A ground-state bootstrap for a spin-½ chain with XX, XZ, ZX and Z terms

Each site n ∈ ℤ has a spin ½, with Pauli matrices Xₙ, Yₙ, Zₙ, and

H = Σₙ [−XₙXₙ₊₁ + XₙZₙ₊₁ + ZₙXₙ₊₁ − 1.5 Zₙ].

Without a trial state, bound ⟨XₙXₙ₊₁⟩ and the energy per site, e, in every translation-invariant ground state.

Bounds are rounded outwards (lower ones down, upper ones up). Widths and percentages come from the printed bounds.

A ground state is stationary and no local operator A can lower its energy, so ⟨[H, A]⟩ = 0 and ⟨A†[H, A]⟩ ≥ 0. Here

[H, Xₙ] = 2i(−1.5Yₙ + Xₙ₋₁Yₙ + YₙXₙ₊₁),
[H, Yₙ] = 2i(1.5Xₙ − Xₙ₋₁Xₙ − Xₙ₋₁Zₙ + Zₙ₋₁Zₙ − XₙXₙ₊₁ − ZₙXₙ₊₁ + ZₙZₙ₊₁),
[H, Zₙ] = 2i(Xₙ₋₁Yₙ − Zₙ₋₁Yₙ + YₙXₙ₊₁ − YₙZₙ₊₁).

A semidefinite program over locally translation-invariant density matrices on three spins gives only ⟨XₙXₙ₊₁⟩ ≥ −1. Each line adds one equation, or the real part of one inequality, rescaled and with its strings translated to the origin. It was picked for its gain and brevity, from up to 12 violated ones tried at that step. Its value at the previous optimum and the program's new bound follow. Any last steps that gained almost nothing are left out.
- A = 2Z₂ − iX₁Y₂: ⟨3Z₁ + 10X₁X₂ − 7X₁Z₂ − 5Z₁X₂ − 4X₁X₃ + 4X₁Z₃⟩ ≥ 4 (was −14.00), and now ⟨XₙXₙ₊₁⟩ ≥ −0.387.
- A = 2Z₁X₂ + iZ₁Y₂: ⟨8X₁ + 15Z₁ + 20X₁X₂ − 2X₁Z₂ − 22Z₁X₂ − 8X₁X₂Z₃ + 8Z₁X₂Z₃⟩ ≥ 12 (was 4.44), and now ⟨XₙXₙ₊₁⟩ ≥ −0.298.
- A = Y₁: ⟨3X₁ − 4X₁X₂ − 2X₁Z₂ − 2Z₁X₂ + 4Z₁Z₂⟩ = 0 (was 2.70), and now ⟨XₙXₙ₊₁⟩ ≥ −0.217.
- A = 2X₁ + iY₁ + X₁Z₂: ⟨4X₁ + 3Z₁ + 2X₁X₂ − 4X₁Z₂ + Y₁Y₂ − 3Z₁X₂ + 3Z₁Z₂ + X₁Z₃ − 2X₁Z₂Z₃⟩ ≥ 3 (was 0.52), and now ⟨XₙXₙ₊₁⟩ ≥ −0.043.

Starting afresh from ⟨XₙXₙ₊₁⟩ ≤ 1:
- A = Y₁: ⟨3X₁ − 4X₁X₂ − 2X₁Z₂ − 2Z₁X₂ + 4Z₁Z₂⟩ = 0 (was −4.00), and now ⟨XₙXₙ₊₁⟩ ≤ 0.975.
- A = 3X₂ − iX₁Y₂: ⟨18X₁ + 33Z₁ + 4X₁X₂ − 24X₁Z₂ − 20Z₁X₂ − 12X₁X₃⟩ ≥ 12 (was 10.71), and now ⟨XₙXₙ₊₁⟩ ≤ 0.962.
- A = Z₁Y₂: ⟨2Z₁ + 3Z₁X₂ + 2X₁Y₂Y₃ − 2Z₁X₂X₃ − 2Z₁Y₂Y₃ − 2Z₁Z₂X₃ + 2Z₁Z₂Z₃⟩ = 0 (was −0.69), and now ⟨XₙXₙ₊₁⟩ ≤ 0.954.

Starting afresh from e ≤ 2.378:
- A = X₁X₂ + iY₁X₂: ⟨4X₁ + 6Z₁ + 2X₁X₂ − 3X₁Z₂ − 5Z₁X₂ − 3Z₁Z₂ + 2Z₁Z₂X₃⟩ ≥ 3 (was −12.40), and now e ≤ 0.199.
- A = Z₁ − 2Z₂ + 2iX₁Y₂: ⟨12Z₁ + 18X₁X₂ − 17X₁Z₂ + 4Y₁Y₂ − 5Z₁X₂ + 4Z₁Z₂ − 8X₁X₃ + 8X₁Z₃⟩ ≥ 8 (was −17.01), and now e ≤ −0.119.
- A = 2X₂ + 2iY₂ + iZ₁Y₂: ⟨24X₁ + 15Z₁ + 20X₁X₂ − 26X₁Z₂ − 30Z₁X₂ + 12Z₁Z₂ + 8Z₁X₃ + 8Z₁X₂X₃ − 8Z₁X₂Z₃ − 8Z₁Z₂X₃⟩ ≥ 24 (was −0.77), and now e ≤ −0.298.

The state may be averaged over complex conjugation and over the Pauli strings that commute with H, which settles many equations. With the remaining ones that fit the window (for single strings A within it), and the inequalities of all A on k adjacent spins, the bounds are as follows. Widths are those of e, relative to the estimate |e| ≈ 2.58597 from the trial state below.

spins | k | equations | ⟨XₙXₙ₊₁⟩ | e | width / |e| | time
3 | 2 | 5 | 0.401 to 0.850 | −2.588 to −1.083 | 58% | 0.1 s
4 | 3 | 22 | 0.4521 to 0.4532 | −2.5861 to −2.5833 | 0.11% | 0.9 s
5 | 3 | 92 | 0.45246 to 0.45266 | −2.58600 to −2.58528 | 0.028% | 2 s
6 | 3 | 376 | 0.45247 to 0.45251 | −2.58598 to −2.58589 | 0.0035% | 47 s

A matrix-product state of bond dimension 8 has ⟨XₙXₙ₊₁⟩ = 0.45248 and proves e ≤ −2.58597. On five spins:

conditions | ⟨XₙXₙ₊₁⟩
equations only | −0.607 to 0.795
equations, k = 1 | 0.136 to 0.794
equations, k = 2 | 0.439 to 0.601
equations, k = 3 | 0.45246 to 0.45266
e ≤ −2.58597 only | 0.4490 to 0.4559
equations, k = 3, e ≤ −2.58597 | 0.45246 to 0.45249

Without a trial state, the best bounds are 0.45247 ≤ ⟨XₙXₙ₊₁⟩ ≤ 0.45251 and −2.58598 ≤ e ≤ −2.58589. They come from the first table's row for six spins. The programs' certificates are not printed.